Random isotopes in a harmonic plaquette square lattice: the zero-point energy

Atoms of mass 1 on the infinite plaquette square lattice (disjoint 2×2 plaquettes, joined by link bonds) have one displacement x each. A site has 2 plaquette bonds and 2 link bonds. A bond costs ½K(x_i − x_j)², with K = 4 (plaquette) and 1 (link). Independently, with probability 1/3, each atom has its mass multiplied by 4.
Bound the quantum ground-state energy per atom, e, with ħ = 1.

Bounds and ranges, including those in percent, are rounded outwards (lower ends down, upper ends up). Gaps and other percentages come from the printed bounds.

Let ξ = 1 or 1/4 be the factor on an atom's inverse mass, so that ξ_k = ⟨ξᵏ⟩ = 3/4, 11/16, 43/64, 171/256, 683/1024. With D the force-constant matrix in mass-weighted coordinates, e = ½ tr √D per atom. This is 1.48464 to 1.48471 if every ξ = 1, and 0.74232 to 0.74236 if every ξ = 1/4. It is jointly concave in the ξ's and, as a trace norm, jointly convex in their square roots. By Jensen's inequality, the uniform crystal with ξ = 3/4 gives e ≤ 1.2858, and that with ξ = 25/36 = ⟨√ξ⟩² gives e ≥ 1.2372. The latter is also the energy of two pure domains, up to rounding.

At most μ₀ = 1 mode per atom can have ω > 0. The moments μ_k = tr Dᵏ per atom are sums over closed walks on the atoms. Staying has the weight 10/m, and stepping along a bond −K/m. Using one atom j times brings a factor ξ_j:
μ₁ = 10ξ₁ = 15/2
μ₂ = 100ξ₂ + 34ξ₁² = 703/8
μ₃ = 1000ξ₃ + 1020ξ₁ξ₂ = 19165/16
μ₄ = 10000ξ₄ + 13600ξ₁ξ₃ + 7314ξ₂² + 1284ξ₁²ξ₂ + 578ξ₁⁴ = 70677/4
μ₅ = 100000ξ₅ + 170000ξ₁ξ₄ + 195700ξ₂ξ₃ + 32100ξ₁²ξ₃ + 32100ξ₁ξ₂² + 28900ξ₁³ξ₂ = 4386475/16

Now 2e sums ω over the modes, and μ_k sums ω²ᵏ. By Hölder's inequality, e ≤ ½√(μ₀μ₁) ≤ 1.3694 and e ≥ ½√(μ₁³/μ₂) ≥ 1.0955. Polynomials that are nonnegative for ω ≥ 0 and have no odd power beyond ω, summed over the modes, do better:
(ω − 1.5)²(ω − 4)²(ω² + 11ω + 36.25) = ω⁶ − 42.5ω⁴ + 841.5625ω² − 1996.5ω + 1305 ≥ 0, so 3993e ≤ 1305μ₀ + 841.5625μ₁ − 42.5μ₂ + μ₃, or e ≤ 1.2722.
ω(ω − 3)²(ω − 4)²(61ω³ + 854ω² + 4309ω + 8232) = 61ω⁸ − 3194ω⁶ + 64621ω⁴ − 762480ω² + 1185408ω ≥ 0, so 2370816e ≥ 762480μ₁ − 64621μ₂ + 3194μ₃ − 61μ₄, or e ≥ 1.1759.

Such polynomials with n double roots need the moments up to μ_2n, and the best roots are Gauss nodes. The moments are exact, from an expansion in the fluctuations of ξ with the listed number of terms.
n | μ_2n/μ_(2n−1) | terms | e ≥ | e ≤ | gap/upper bound | seconds from n − 1 to n
2 | 14.8 | 220 | 1.185 | 1.269 | 6.6% | 0.003
3 | 16.1 | 1208 | 1.216 | 1.251 | 2.8% | 0.007
4 | 16.8 | 6124 | 1.2273 | 1.2462 | 1.5% | 0.02
5 | 17.2 | 29620 | 1.2338 | 1.2441 | 0.83% | 0.07
6 | 17.5 | 140232 | 1.2366 | 1.2432 | 0.53% | 0.4
8 | 17.9 | 3007764 | 1.23951 | 1.24244 | 0.24% | 13
In all, 1.23951 ≤ e ≤ 1.24244.

The random mixture lies 0.1% to 0.5% above two pure domains, so zero-point motion strictly favours demixing. At other probabilities, with n = 7 or the domains for the lower bound:
probability | μ₁ | μ₂ | e ≥ | e ≤ | excess over domains
0.1 | 9.25 | 119.71625 | 1.41040 (domains) | 1.41302 | at most 0.19%
0.25 | 8.125 | 99.008 | 1.3001 | 1.3039 | 0.07% to 0.38%
0.5 | 6.25 | 66.40625 | 1.1150 | 1.1196 | 0.1% to 0.6%
0.75 | 4.375 | 36.195 | 0.9279 (domains) | 0.9327 | at most 0.52%
0.9 | 3.25 | 19.21625 | 0.81655 (domains) | 0.81941 | at most 0.36%